A particle in a polyomino of 14 squares with three partitions

· · · A B C
D E F G H ·
I J K L M N

A to N are unit squares. Walls of zero thickness stand between A and G, between F and K and between L and M. Bound the lowest eigenvalue λ of the continuum −∇² in the lettered region, with ψ = 0 on its walls. How much does λ rise when one square is removed?

Bounds, including those on each rise, are rounded outwards (lower ones down, upper ones up). Gaps and rises come from the printed bounds.

Enlarging the region lowers λ, so the enclosing 6×3 box gives λ ≥ π²(1/36 + 1/9) ≥ 1.370. Rounding it into a disc of the same area 14 also lowers it (Faber–Krahn), so λ ≥ 2.4048²π/14 ≥ 1.297. Along a wall-to-wall chord of length ℓ, the kinetic energy is at least π²/ℓ² per unit probability. Summed over the axis-parallel chords through a point, 1/ℓ² is 1/25 + 1/9 = 34/225 in H; 1/9 + 1/9 = 2/9 in B; 1/25 + 1/4 = 29/100 in D, E and G; 1/16 + 1/4 = 5/16 in I, J and L; 1/9 + 1/4 = 13/36 in M; 1/25 + 1 = 26/25 in F; and no less in A, C, K and N. So λ ≥ 34π²/225 ≥ 1.491.

The inscribed 2×2 rectangle DEIJ gives λ ≤ π²/2 ≤ 4.935. A better trial state mixes the normalized ground states of three rectangles, each extended by zero: u₁ on DEIJ (2×2, level 4.935), u₂ on DEFGH (5×1, level 10.27) and u₃ on IJKL (4×1, level 10.49). Where they overlap, (∫uᵢuⱼ, ∫∇uᵢ·∇uⱼ) is (0.273, 0.784) for u₁u₂; (0.360, 1.12) for u₁u₃. These are rounded to the safe side, and ψ = 10u₁ + u₂ + u₃ has ∫ψ² ≥ 114.66 and ∫|∇ψ|² ≤ 552.34, so λ ≤ 4.818.

Hersch's method gives each shared edge its own number p, and adds p∫ψ² over that edge to the energy on one side and −p∫ψ² on the other, which changes nothing in total. Each square then separates into intervals with these Robin coefficients at their ends (∞ at walls), and λ is at least the lowest square's level. The table gives each interval's two coefficients and its ground state, with rounded constants and coordinates measured within the square, and adds up the exact levels, each rounded down.

square | x ends: ground state | y ends: ground state | level ≥
A | (∞, −2.4): sinh(2.36x) | (∞, ∞): sin(πy) | −5.56 + 9.86 = 4.30
B | (2.4, 2.4): cos(1.84x − 0.92) | (−0.7, ∞): sin(0.921(1−y)) | 3.36 + 0.84 = 4.20
C | (−2.4, ∞): sinh(2.36(1−x)) | (∞, ∞): sin(πy) | −5.56 + 9.86 = 4.30
D | (∞, −0.3): sin(1.35x) | (0, ∞): cos(πy/2) | 1.82 + 2.46 = 4.28
E | (0.3, 2.3): sin(1.29(1−x) + 0.51) | (0, ∞): cos(πy/2) | 1.66 + 2.46 = 4.12
F | (−2.3, −0.5): cosh(2.36(1−x) − 0.21) | (∞, ∞): sin(πy) | −5.59 + 9.86 = 4.27
G | (0.5, 0): cos(0.653(1−x)) | (0.7, ∞): sin(1.92(1−y)) | 0.42 + 3.68 = 4.10
H | (0, ∞): cos(πx/2) | (1.4, 0.7): cos(1.31y − 0.82) | 2.46 + 1.71 = 4.17
I | (∞, −0.3): sin(1.35x) | (∞, 0): sin(πy/2) | 1.82 + 2.46 = 4.28
J | (0.3, 2.3): sin(1.29(1−x) + 0.51) | (∞, 0): sin(πy/2) | 1.66 + 2.46 = 4.12
K | (−2.3, −0.6): cosh(2.37(1−x) − 0.26) | (∞, ∞): sin(πy) | −5.62 + 9.86 = 4.24
L | (0.6, ∞): sin(1.88(1−x)) | (∞, −0.7): sin(0.921y) | 3.53 + 0.84 = 4.37
M | (∞, 2.4): sin(2.36x) | (∞, −1.4): sinh(1.14y) | 5.58 − 1.31 = 4.27
N | (−2.4, ∞): sinh(2.36(1−x)) | (∞, ∞): sin(πy) | −5.56 + 9.86 = 4.30

Hence λ ≥ 4.10, set by G. Subdividing tightens this. Each row below uses the optimal p on its grid for the lower bound, and Rayleigh–Ritz with piecewise biquadratic functions for the upper one. Graded parts grow as 1:3:5:… from both ends.

parts per side | numbers p | functions | lower | upper | gap/upper | time
1 | 15 | 30 | 4.19 | 4.56 | 8.1% | 10 ms
2 equal | 86 | 172 | 4.24 | 4.48 | 5.4% | 20 ms
4 equal | 396 | 792 | 4.31 | 4.45 | 3.1% | 60 ms
8 equal | 1688 | 3376 | 4.360 | 4.428 | 1.5% | 0.2 s
8 graded | 1688 | 3376 | 4.390 | 4.418 | 0.63% | 0.2 s
16 graded | 6960 | 13920 | 4.4058 | 4.4148 | 0.20% | 0.8 s

The certificate's 4.10 closes 89% of the gap between the chords' 1.491 and the upper bound 4.4148.

Removing a square can only raise λ. The same method encloses the new level, here for six of the squares, favouring the well-occupied ones, beside the (uncertified) probability that each held before. Rises are measured from [4.4058, 4.4148].

removed | probability | lower | upper | rise
D | 19% | 6.130 | 6.212 | 38% to 41%
E | 30% | 6.147 | 6.228 | 39% to 42%
F | 1.2% | 4.694 | 4.699 | 6.3% to 6.7%
G, which cuts off ABCHMN | <0.1% | 4.405 | 4.420 | at most 0.33%
H, which cuts off MN and ABC | <0.1% | 4.401 | 4.416 | at most 0.24%
J | 30% | 6.144 | 6.225 | 39% to 42%